Exactly solvable pieces for the spin-3/2 Heisenberg model on a partly bond-decorated star lattice, J = (1/2, −1)

Spins 3/2 sit on the infinite star lattice with an extra site on each bond of one kind. Its 2D cell has nine sites (A1 to A6, B1 to B3), and B1(1,0) is B1 shifted by (1,0) cells. Each cell's twelve bonds form two symmetry classes:
class 1, J₁ = 1/2: A1–A2, A1–A3, A2–A3, A4–A5, A4–A6, A5–A6 (original bonds, making triangles)
class 2, J₂ = −1: A1–B3, A2–B2, A3–B1, A4–B2, A5–B1(1,0), A6–B3(0,1) (making three-site paths)
H = Σ J Sᵢ·Sⱼ counts each bond once, with ħ = 1. Bound the ground-state energy per site, e.

Decimal bounds are rounded outwards (lower ones down, upper ones up). Gaps and percentages come from the printed numbers.

Let cₖ be the mean of ⟨S·S⟩ over class k. The classes have 2/3 and 2/3 bonds per site, so e = (1/3)c₁ − (2/3)c₂. An operator inequality on a small piece, averaged over its symmetry copies, constrains c₁ and c₂ in any state. Minimizing e under such constraints gives a lower bound. A piece's sites are numbered as listed, and a sum of spins shares its letter with its quantum number.

Single bonds allow −15/4 ≤ c₁, c₂ ≤ 9/4, so e ≥ −11/4, with the optimum c = (−15/4, 9/4).

Stars.
(a) On the two-arm star {A1, A2, A3}, K = S₂+S₃ and T = S₁+K give S₁·K = (1/2)T(T+1) − (1/2)K(K+1) − 15/8, with minimum −6 at (K, T) = (3, 3/2) (next −9/2 at (2, 1/2), then −7/2 at (3, 5/2)). Its two bonds of class 1 give 2c₁ ≥ −6, which the last optimum's −15/2 violates.
By c₂ ≤ 9/4 and (a), e = (2/3)(−c₂) + (1/6)(2c₁) ≥ −3/2 − 1 = −5/2, now at c = (−3, 9/4).

Simplices.
(b) On the triangle {A1, A2, A3}, T = S₁+S₂+S₃ gives S₁·S₂ + S₁·S₃ + S₂·S₃ = (1/2)T(T+1) − 45/8, with minimum −21/4 at T = 1/2 (next −15/4 at 3/2, then −5/4 at 5/2). Its three bonds of class 1 give 3c₁ ≥ −21/4, which the last optimum's −9 violates.
By c₂ ≤ 9/4 and (b), e = (2/3)(−c₂) + (1/9)(3c₁) ≥ −3/2 − 7/12 = −25/12, now at c = (−7/4, 9/4).

Pieces with weighted inner bonds.
(c) On the triangle {A1, A2, A3}, K = S₂+S₃ and T = S₁+K give 2S₁·K + S₂·S₃ = T(T+1) − (1/2)K(K+1) − 15/2, with minimum −39/4 at (K, T) = (2, 1/2) and (3, 3/2) (next −31/4 at (1, 1/2), then −27/4 at (2, 3/2)). Its three bonds of class 1, counted with their weights, give 5c₁ ≥ −39/4, which the last optimum's −35/4 satisfies.
They gain nothing, as c = (−7/4, 9/4) still satisfies all 8 inequalities kept for these pieces. The others aren't listed here.

Trial states give upper bounds.
Point the spins in a plane, with A1 at 0°, A2 at 120°, A3 at 240°, A4 at 120°, A5 at 240°, A6 at 0°, B1 at 240°, B2 at 120°, B3 at 0° in every cell. Then c₁ = (9/4)cos 120° and c₂ = (9/4)cos 0°, so e ≤ −15/8 = −1.875.
Put A3, A5 and B1 down and A1, A2, A4, A6, B2 and B3 up in every cell. Then 4 of 6 and 0 of 6 bonds are antiparallel, so c = (−3/4, 9/4) and e ≤ −7/4 = −1.75.
On each antiparallel bond, with i up and j down, now apply exp(−2iθ SˣᵢSʸⱼ), and write s = sin θ, u = cos θ. These gates commute, and a partner of spin S shortens a site's mean spin by u^(2S). Summing 2S over a site's partners gives m = 3 (A1, A2, A4, A6), 6 (A3, A5) and 0 (B1, B2, B3). With g = uᵐ⁻¹, a gated bond's ⟨S·S⟩ is multiplied by gᵢgⱼ + s(gᵢ + gⱼ), and any other's by u^(2S) for each partner that its ends don't share:
  c₁ = 3/4 − (3/2)u⁷ − (3/2)su² − (3/2)su⁵
  c₂ = (3/2)u³ + (3/4)u⁶
At s = 0.1, c ≈ (−0.9929, 2.2053) and e ≤ −1.8011.
Or isolate the two-arm stars {B3, A1, A6(0,−1)}, {B2, A2, A4} and {B1, A3, A5(−1,0)}, repeated in every cell. Rotation-averaged ground states make all other bonds vanish. On {B3, A1, A6(0,−1)}, K = S₂+S₃ and T = S₁+K give −S₁·K = −(1/2)T(T+1) + (1/2)K(K+1) + 15/8, with minimum −9/2 at (K, T) = (3, 9/2). So e ≤ (−3 × 9/2)/9 = −3/2 = −1.5.

Each row keeps the pieces above it, except in the last column. Gaps run from the exact fractions above to the −15/8 of the coplanar state, relative to its magnitude.
pieces added | inequalities kept for these pieces (the strongest for each left side) | e ≥ | gap | e ≥ from these and single bonds
single bonds | 4 | −2.7500 | 47% | −2.7500
stars | 4 | −2.5000 | 33% | −2.5000
simplices | 1 | −2.0834 | 11% | −2.0834
pieces with weighted inner bonds | 8 | −2.0834 | 11% | −2.1500
The last column also rests on:
  for pieces with weighted inner bonds, e = (2/3)(−c₂) + (1/15)(5c₁) ≥ −3/2 − 13/20 = −43/20
Of the inequalities kept in all rows together, ten aren't printed above, as no bound in the table needs them.

So −2.0834 ≤ e ≤ −1.8750. The coplanar state, with c = (−9/8, 9/4), leaves slack 0 in c₂ ≤ 9/4 and 15/8 in (b). Multiplied by 2/3 and 1/9, that is 0% and 100% of the gap of 5/24. With e ≤ −15/8, the inequalities above force −1.750 ≤ c₁ ≤ −1.125; c₂ ≥ 1.937.